The transverse-field Ising model on a 10-site fragment of the face-centred cubic lattice, at Γ = 3

With Pauli matrices on 10 sites, H = C − Γ Σ Xᵢ and C = Σ J ZᵢZⱼ over 13 bonds:
J = 1 on 1–3, 2–3, 2–4, 3–4, 4–5, 4–6, 5–6, 5–7, 6–7, 7–8, 7–9, 8–9, 8–10
Bound the lowest energy E₀.

Bounds are rounded outwards (lower ones down, upper ones up), and the values g(b) are rounded down before they are summed. Errors come from the printed bounds.

C is least, −7, in 18 configurations, such as {2,3,5,6,8,9} down, which frustrates 2–3, 5–6, 8–9. So −7 − 10×3 = −37 ≤ E₀ ≤ −30, the energy with every X = 1. Give each site half of its bonds' energy, of size at most ½Σ|J|. Xᵢ anticommutes with that, so E₀ ≥ −2×√(3² + 0.5²) − 2×√(3² + 1²) − 4×√(3² + 1.5²) − 2×√(3² + 2²) ≥ −33.035.

No off-diagonal element is positive, so E₀ ≥ min Hψ/ψ over configurations, for any ψ > 0 (Barta). Take ψ = r^(C/2) with r = 0.861. If flipping site i raises C by 2bᵢ, then Hψ/ψ = Σ g(bᵢ) with g(b) = −b/2 − 3×0.861ᵇ, which is at least −3.649 at b = 4, −3.415 at 3, −3.224 at 2, −3.083 at 1, −3 at 0, −2.985 at −1, −3.047 at −2, −3.201 at −3, −3.459 at −4. The worst configuration at each value of C:
C | configurations | down spins of the worst | Hψ/ψ
−7 | 18 | {2,3,5,6,8,9} | 2g(4) + 6g(1) + 2g(0) ≥ −31.796
−5 | 108 | {1,4,7} | 2g(4) + 4g(1) + 2g(0) + 2g(−1) ≥ −31.6
−3 | 210 | {4,7} | 2g(4) + 2g(1) + 2g(0) + 4g(−1) ≥ −31.404
−1 | 216 | {2,3,5,6} | g(4) + 4g(1) + 2g(0) + g(−1) + g(−2) + g(−3) ≥ −31.214
1 | 188 | {3,8} | 2g(3) + 2g(1) + 2g(0) + 2g(−2) + 2g(−3) ≥ −31.492
3 | 144 | {1,4} | g(4) + 2g(1) + g(0) + 3g(−1) + g(−2) + g(−3) + g(−4) ≥ −31.477
5 | 76 | {1,8} | g(3) + 2g(1) + g(0) + g(−1) + 2g(−2) + 2g(−3) + g(−4) ≥ −31.521
7 | 40 | {3} | g(3) + g(1) + g(0) + g(−1) + 2g(−2) + 3g(−3) + g(−4) ≥ −31.639
9 | 18 | {2…9} | 2g(1) + 2g(−1) + 2g(−2) + 2g(−3) + 2g(−4) ≥ −31.55
11 | 4 | {1} | g(1) + 2g(−1) + 2g(−2) + 3g(−3) + 2g(−4) ≥ −31.668
13 | 2 | {} | 2g(−1) + 2g(−2) + 4g(−3) + 2g(−4) ≥ −31.786
So Barta's bound is E₀ ≥ −31.796.

The eigenvector certifies −30.94575 ≤ E₀ ≤ −30.94574. It has mean X ≈ 0.97, and weight ≈ 0.050 on the 18 minima of C. Optimized Barta and Rayleigh bounds, with sizes counted after symmetry, and errors from that upper end relative to the 0.94574 that it gains below −30:
  log ψ ∝ C (1 parameter): −31.793 (90%) and −30.9385 (0.77%)
  a weight per bond (6 parameters): −31.414 (50%) and −30.9402 (0.59%)
  + ZᵢZⱼ at distance 2 (11 parameters): −31.024 (8.3%) and −30.94555 (0.020%)
  + all ZᵢZⱼ (21 parameters): −30.992 (4.9%) and −30.94569 (<0.01%)
  + any function of each bᵢ (25 parameters): −30.9552 (1.0%) and −30.94573 (<0.01%)
Minimizing ⟨H⟩ subject only to ⟨O†O⟩ ≥ 0 needs no enumeration. It gives −30.966 (2.1%; 68 moments) with O spanned by 1 and single Paulis, −30.966 (2.1%; 130 moments) with bond ZZ too and −30.94582 (<0.01%; 694 moments, 0.3 s) with all bond strings.

The two simple lower bounds at other fields, each retuned, with wC shared out among the sites and the rest bounded by C's minimum:
Γ | w | anticommutation ≥ | r | Barta ≥ | E₀ ≤
0.25 | 0.1 | −9.16 | 0.483 | −8.26 | −7.70
1 | 0.45 | −15.61 | 0.702 | −13.71 | −12.35
10 | 1 | −100.97 | 0.9526 | −100.63 | −100.31